A stack of three layers of electrons and holes

Fermions with the Coulomb interaction fill parallel planes, each with density 1/(πr_s²) and a neutralizing background in that plane, with no tunnelling. In Hartree units, we bound the ground-state energy per particle, ε, for d = 20, 50 and 100.

Layer | Height z | Charge | r_s | Flavours | Principal masses
1 | 0 | −1 | 30 | 2 | 1, 5
2 | d | −1 | 30 | 2 | 1, 9
3 | 2d | 1 | 60 | 2 | 1

Bounds on ε are rounded outwards (lower ones down, upper ones up). Gaps and the trial's gain come from the printed numbers.

A layer with ν flavours has kinetic energy at least t = 1/(ν m r_s²), and its Fermi sea has the exchange energy −8/(3π√ν r_s), with m the masses' geometric mean and exchange reduced by the ellipse. From above, each layer is independently a sea, a polarized sea or a crystal (a polarized determinant of Gaussians on a triangular lattice). Let x be its share of the particles.

Layer | Share x | t | Exchange | Best state | Kinetic | Potential
1 | 4/9 | 0.000248 | −0.0192 | crystal | 0.002185 | −0.034696
2 | 4/9 | 0.000185 | −0.0186 | crystal | 0.002023 | −0.034696
3 | 1/9 | 0.000139 | −0.0100 | crystal | 0.001058 | −0.017510
So Σxt = 0.00021 and ε ≤ −0.0307.

From below (Onsager, Lieb–Narnhofer), smear each charge of layer i, and its background, over a ball of radius Rᵢ, and let zᵢⱼ be the layers' distances. By Newton's theorem that can only lower repulsion, and leaves attraction alone if Rᵢ + Rⱼ ≤ zᵢⱼ. The smeared energy is positive, once the self-energies 3x/(5R) are added. A sheet's potential is −2πn|z|, so unsmearing the backgrounds costs xᵢ⟨|zᵢⱼ + h − h′| − zᵢⱼ⟩/r_s,j² for each ordered pair of layers, h and h′ being heights in their balls. Within a layer that's 18xR/(35r_s²). For hollow shells 3/5 and 18/35 become 1/2 and 2/3.

d = 20 | 1 | 2 | 3
R | 27.4 | 12.9 | 7.1
R/r_s | 0.91 | 0.43 | 0.12
self-energy | 0.00973 | 0.02067 | 0.00939
own background | 0.00696 | 0.00328 | 0.00011
Opposite charges about touch for 2–3 (12.9 + 7.1 ≤ 20). The overlap 1–2 (27.4 + 12.9 > 20) costs 0.00066. So ε ≥ 0.00021 − 0.03979 − 0.01035 − 0.00066, which certifies −0.0506.

d = 50 | 1 | 2 | 3
R | 32 | 27 | 23
R/r_s | 1.1 | 0.90 | 0.38
self-energy | 0.00833 | 0.00988 | 0.00290
own background | 0.00813 | 0.00686 | 0.00037
Opposite charges about touch for 2–3 (27 + 23 ≤ 50). The overlap 1–2 costs less than 0.00001. So ε ≥ 0.00021 − 0.02111 − 0.01536 − 0.00001, which certifies −0.0363.

d = 100 | 1 | 2 | 3
R | 32 | 32 | 65
R/r_s | 1.1 | 1.1 | 1.1
self-energy | 0.00833 | 0.00833 | 0.00103
own background | 0.00813 | 0.00813 | 0.00103
No two layers' balls overlap. So ε ≥ 0.00021 − 0.01769 − 0.01729, which certifies −0.0348.

ε ≥ | d = 20 | d = 50 | d = 100
equal shells | −0.0566 (R = 10) | −0.0368 (R = 25) | −0.0367 (R = 27)
unequal shells | −0.0476 | −0.0368 | −0.0362
unequal balls | −0.0506 | −0.0363 | −0.0348
best gap/0.0309, the trial's gain over Σxt | 55% | 18% | 13%